How many s, p, d, f and g electrons does the astatine atom have?

The astatine atom has 85 electrons and a fixed nucleus, with H = Σᵢ(−½∇ᵢ² − 85/rᵢ) + W (continuum, nonrelativistic, atomic units), where W sums 1/rᵢⱼ over 3570 pairs. Let n count the electrons with orbital angular momentum l. Bound ⟨n⟩ in an exact ground state, of energy E.

Bounds are rounded outwards (lower ones down, upper ones up). The gap and percentages come from the printed numbers.

The Hartree–Fock determinant [Xe] 4f¹⁴ 5d¹⁰ 6s² 6p⁵ ²P° gives E ≤ −21266. So for any number t, a lower bound L on H + tn gives, in the ground state, t⟨n⟩ ≥ L − E ≥ L + 21266. Smearing the 85 electrons to Gaussians of width s lowers their repulsion, and their difference from a screening charge (charges q shaped like exp(−r²/a²)) has a positive Coulomb energy. Dropping that square gives Onsager's inequality W ≥ Σᵢu(rᵢ) − D, with u(r) = maxₛ[Σq erf(r/√(a² + s²))/r − 1/(√(2π)s)] and D = ΣΣqq′/√(π(a² + a′²)). That leaves independent electrons, whose lowest levels we add up. At t = 0, (q, a) = (4, 0.026), (16, 0.096), (37.5, 0.31), (25.6, 0.99) gives D ≤ 8365.09 (the unrounded sum of self-energies near 246, 1064, 1810, 264 and cross terms near 726, 544, 117, 2086, 465, 1044). At a few radii, with one term for each Gaussian and the smeared electron's self-energy last, adding the terms as rounded:

r | best s | u(r) | screened charge 85 − ru
0.01 | 0.013 | 149 + 186 + 136 + 29 − 31 = 469 | 80.3
0.03 | 0.017 | 110 + 179 + 136 + 29 − 23 = 431 | 72.1
0.1 | 0.037 | 39.9 + 132.9 + 131.0 + 29.1 − 10.8 = 322.1 | 52.8
0.3 | 0.087 | 13.3 + 53.3 + 101.5 + 28.2 − 4.6 = 191.7 | 27.5
1 | 0.31 | 4.00 + 16.00 + 37.45 + 21.18 − 1.29 = 77.34 | 7.7
3 | 1.2 | 1.33 + 5.33 + 12.49 + 8.48 − 0.33 = 27.30 | 3.1

Lower bounds on the filled levels of −½∇² − 85/r + u are 1s² −3157.27, 2s² −541.30, 2p⁶ −523.62, 3s² −133.33, 3p⁶ −124.48, 3d¹⁰ −107.54, 4s² −31.79, 4p⁶ −27.77, 4d¹⁰ −20.22, 4f¹⁴ −9.90, 5s² −6.42, 5p⁶ −4.95, 5d¹⁰ −2.44, 6s² −1.17, 6p⁵ −0.86, so E ≥ −13272.38 − 8365.09 ≥ −21638. That gap, 372 or 1.7% of the upper bound's size, gets divided by t, so t can't be small, while a large t distorts the atom.

The term tn shifts every level of one l by t, so t > 0 bounds the count from below and t < 0 from above. Each time the screening is refitted and the levels are refilled. An l that the determinant leaves empty is only lowered. The table has the best t tried from a round series, and, if that gives information, a smaller and a larger one.

l | t | L | count
s | 200 | −20483 | ≥ 3.9
s | 500 | −19283 | ≥ 3.9
s | 1000 | −18169 | ≥ 3.0
s | −15 | −21983 | ≤ 47.8
s | −30 | −22487 | ≤ 40.7
s | −70 | −24267 | ≤ 42.9
p | 50 | −20820 | ≥ 8.9
p | 100 | −20220 | ≥ 10.4
p | 200 | −19397 | ≥ 9.3
p | −15 | −22217 | ≤ 63.4
p | −30 | −22921 | ≤ 55.2
p | −70 | −25300 | ≤ 57.7
d | 50 | −20862 | ≥ 8.0
d | 100 | −20362 | ≥ 9.0
d | 200 | −20011 | ≥ 6.2
d | −15 | −22254 | ≤ 65.9
d | −30 | −23029 | ≤ 58.8
d | −70 | −25494 | ≤ 60.4
f | 3000 | −21406 | ≥ −0.1 (no information)
f | −15 | −22131 | ≤ 57.7
f | −30 | −22731 | ≤ 48.9
f | −70 | −24858 | ≤ 51.4
g | −15 | −21878 | ≤ 40.8
g | −30 | −22346 | ≤ 36.0
g | −70 | −24232 | ≤ 42.4

With the p levels raised by 100, (q, a) = (3.7, 0.025), (14.4, 0.091), (32.4, 0.27), (32.5, 0.96) gives D ≤ 7981.58 and, per electron, the lower bounds 1s² −3166.26, 2s² −549.04, 2p⁶ −431.68, 3s² −139.70, 3d¹⁰ −114.20, 4s² −36.93, 3p⁶ −30.96, 4d¹⁰ −25.36, 4f¹⁴ −15.03, 5s² −8.52, 5d¹⁰ −4.03, 6s² −1.48, 5f¹⁴ −0.75, 6d³ −0.58, so H + tn ≥ −12238.26 − 7981.58 ≥ −20220. Compared with t = 0, the filling has 14 more in 5f and 3 more in 6d, with 6 fewer in 4p, 6 fewer in 5p and 5 fewer in 6p. Hence the p count is ≥ (−20220 + 21266)/100 ≥ 10.4.

With the d levels raised by 100, (q, a) = (4.3, 0.027), (15.5, 0.1), (29.7, 0.28), (32.4, 1) gives D ≤ 7659.31 and, per electron, the lower bounds 1s² −3172.52, 2s² −555.38, 2p⁶ −537.95, 3s² −145.20, 3p⁶ −136.48, 4s² −41.10, 4p⁶ −37.10, 3d¹⁰ −19.92, 4f¹⁴ −19.41, 5s² −10.95, 5p⁶ −9.26, 5f¹⁴ −2.54, 6s² −2.44, 6p⁶ −1.92, 7s² −0.94, 7p³ −0.79, so H + tn ≥ −12702.19 − 7659.31 ≥ −20362. Compared with t = 0, the filling has 14 more in 5f, 1 more in 6p, 2 more in 7s and 3 more in 7p, with 10 fewer in 4d and 10 fewer in 5d. Hence the d count is ≥ (−20362 + 21266)/100 ≥ 9.0.

With the g levels lowered by 30, (q, a) = (4.7, 0.028), (18.9, 0.11), (32.2, 0.38), (26.6, 1.7) gives D ≤ 6902.71 and, per electron, the lower bounds 1s² −3186.42, 2s² −570.32, 2p⁶ −552.71, 3s² −159.39, 3p⁶ −150.76, 3d¹⁰ −134.55, 4s² −51.12, 4p⁶ −47.17, 4d¹⁰ −39.92, 5g¹⁸ −34.35, 6g¹⁸ −30.54, 4f³ −30.43, so H + tn ≥ −15442.35 − 6902.71 ≥ −22346. Compared with t = 0, the filling has 18 more in 5g and 18 more in 6g, with 11 fewer in 4f, 2 fewer in 5s, 6 fewer in 5p, 10 fewer in 5d, 2 fewer in 6s and 5 fewer in 6p. Hence the g count is ≤ (−22346 + 21266)/(−30) ≤ 36.0.

Taking the best rows, and that each count lies between 0 and 85:

l | determinant | certified
s | 2 + 2 + 2 + 2 + 2 + 2 | 3.9 to 40.7
p | 6 + 6 + 6 + 6 + 5 | 10.4 to 55.2
d | 10 + 10 + 10 | 9.0 to 58.8
f | 14 | 0.0 to 48.9
g | 0 | 0.0 to 36.0

The lower bounds account for 23.3 of the 85 electrons, or 27%. The table shows a positive mean count for s, p and d, and leaves that open for f and g.